Local energies for the quantum Fredrickson–Andersen model on a graph of five sites and seven bonds

The bonds ⟨ij⟩ are 1–2, 1–3, 2–3, 2–4, 2–5, 3–4, 3–5. Each site is 0 or 1 (excited, at energy δ), and at least one is excited. A site flips with amplitude −g times its number of excited neighbours. Enclose the lowest eigenvalue E₀ for
  (a) g = 2 on sites 2, 3 and 1 elsewhere; δ = 2
  (b) g = 1; δ = 1

Bounds are rounded outwards (lower ones down, upper ones up). Percentages come from the rounded numbers as printed.

(a) No off-diagonal element is positive, so by Perron–Frobenius some ground state is nonnegative and has every symmetry. Up to the site permutations (1 4 5), (1 4) and (2 3), the amplitudes (with their weights) are ψ₁ on 10000 (3), ψ₂ on 01000 (2), ψ₃ on 11000 (6), ψ₄ on 10010 (3), ψ₅ on 01100 (1), ψ₆ on 11100 (3), ψ₇ on 11010 (6), ψ₈ on 10011 (1), ψ₉ on 11110 (3), ψ₁₀ on 11011 (2), ψ₁₁ on 11111 (1). The weight w counts the configurations that share an amplitude. H is symmetric for the squared norm Σ wψ², and ⟨H⟩ = Σ wψ(Hψ)/Σ wψ². On the amplitudes, H acts as
  (Hψ)₁ = 2ψ₁ − 4ψ₃
  (Hψ)₂ = 2ψ₂ − 3ψ₃ − 2ψ₅
  (Hψ)₃ = −2ψ₁ − ψ₂ + 4ψ₃ − 4ψ₆ − 2ψ₇
  (Hψ)₄ = 4ψ₄ − 8ψ₇
  (Hψ)₅ = −4ψ₂ + 4ψ₅ − 6ψ₆
  (Hψ)₆ = −8ψ₃ − 2ψ₅ + 6ψ₆ − 4ψ₉
  (Hψ)₇ = −2ψ₃ − 4ψ₄ + 6ψ₇ − 6ψ₉ − ψ₁₀
  (Hψ)₈ = 6ψ₈ − 12ψ₁₀
  (Hψ)₉ = −4ψ₆ − 12ψ₇ + 8ψ₉ − 2ψ₁₁
  (Hψ)₁₀ = −3ψ₇ − 6ψ₈ + 8ψ₁₀ − 8ψ₁₁
  (Hψ)₁₁ = −6ψ₉ − 16ψ₁₀ + 10ψ₁₁
The row sums are −2, −3, −5, −4, −6, −8, −7, −6, −10, −9, −12, so E₀ ≥ −12 (Gershgorin).

For any positive ψ, the lowest level is a weighted average of the entry-by-entry ratios Hψ/ψ, as the overlap of ψ with that nonnegative ground state shows. So the least ratio is a lower bound (Barta), while ⟨H⟩ is an upper bound. ψ = (1, 1, 2, 2, 2, 3, 3, 4, 4, 5, 6) gives Hψ = (−6, −8, −13, −16, −14, −18, −23, −36, −28, −41, −44), with ratios of about −6, −8, −6.5, −8, −7, −6, −7.67, −9, −7, −8.2, −7.33. The least gives E₀ ≥ −9, and ⟨H⟩ = (−18 − 16 − 156 − 96 − 28 − 162 − 414 − 144 − 336 − 410 − 264)/(3 + 2 + 24 + 12 + 4 + 27 + 54 + 16 + 48 + 50 + 36) = −511/69 ≤ −7.4057.

ψ = (2, 3, 4, 6, 5, 6, 8, 14, 10, 16, 18) gives Hψ = (−12, −16, −31, −40, −28, −46, −60, −108, −76, −124, −136), with ratios of about −6, −5.33, −7.75, −6.67, −5.6, −7.67, −7.5, −7.71, −7.6, −7.75, −7.56. The least gives E₀ ≥ −31/4 = −7.75, and ⟨H⟩ = (−72 − 96 − 744 − 720 − 140 − 828 − 2880 − 1512 − 2280 − 3968 − 2448)/(12 + 18 + 96 + 108 + 25 + 108 + 384 + 196 + 300 + 512 + 324) ≤ −7.5314.

Hence −7.75 ≤ E₀ ≤ −7.5314, a gap of 2.3% of the trial energy's depth below the best unsymmetrized configuration (at 2). Numerically (uncertified) E₀ ≈ −7.5552, so the lower bound has 89% of the slack.

(b) Now
  (Hψ)₁ = ψ₁ − 2ψ₃
  (Hψ)₂ = ψ₂ − 3ψ₃ − ψ₅
  (Hψ)₃ = −ψ₁ − ψ₂ + 2ψ₃ − 2ψ₆ − 2ψ₇
  (Hψ)₄ = 2ψ₄ − 4ψ₇
  (Hψ)₅ = −2ψ₂ + 2ψ₅ − 6ψ₆
  (Hψ)₆ = −4ψ₃ − 2ψ₅ + 3ψ₆ − 4ψ₉
  (Hψ)₇ = −2ψ₃ − 2ψ₄ + 3ψ₇ − 3ψ₉ − ψ₁₀
  (Hψ)₈ = 3ψ₈ − 6ψ₁₀
  (Hψ)₉ = −4ψ₆ − 6ψ₇ + 4ψ₉ − 2ψ₁₁
  (Hψ)₁₀ = −3ψ₇ − 3ψ₈ + 4ψ₁₀ − 4ψ₁₁
  (Hψ)₁₁ = −6ψ₉ − 8ψ₁₀ + 5ψ₁₁
The row sums are −1, −3, −4, −2, −6, −7, −5, −3, −8, −6, −9, so E₀ ≥ −9.

ψ = (1, 2, 2, 2, 4, 4, 3, 3, 5, 4, 6) gives Hψ = (−3, −8, −13, −8, −20, −24, −18, −15, −26, −26, −32), with ratios of about −3, −4, −6.5, −4, −5, −6, −6, −5, −5.2, −6.5, −5.33. The least gives E₀ ≥ −13/2 = −6.5, and ⟨H⟩ = (−9 − 32 − 156 − 48 − 80 − 288 − 324 − 45 − 390 − 208 − 192)/(3 + 8 + 24 + 12 + 16 + 48 + 54 + 9 + 75 + 32 + 36) = −1772/317 ≤ −5.5899.

ψ = (3, 5, 7, 5, 11, 12, 9, 9, 14, 13, 18) gives Hψ = (−11, −27, −36, −26, −60, −70, −52, −51, −82, −74, −98), with ratios of about −3.67, −5.4, −5.14, −5.2, −5.45, −5.83, −5.78, −5.67, −5.86, −5.69, −5.44. The least gives E₀ ≥ −41/7 ≥ −5.8572, and ⟨H⟩ = (−99 − 270 − 1512 − 390 − 660 − 2520 − 2808 − 459 − 3444 − 1924 − 1764)/(27 + 50 + 294 + 75 + 121 + 432 + 486 + 81 + 588 + 338 + 324) = −7925/1408 ≤ −5.6285.

Hence −5.8572 ≤ E₀ ≤ −5.6285, a gap of 3.5% of the trial energy's depth below the best unsymmetrized configuration (at 1). Numerically E₀ ≈ −5.6431, so the lower bound has 94% of the slack.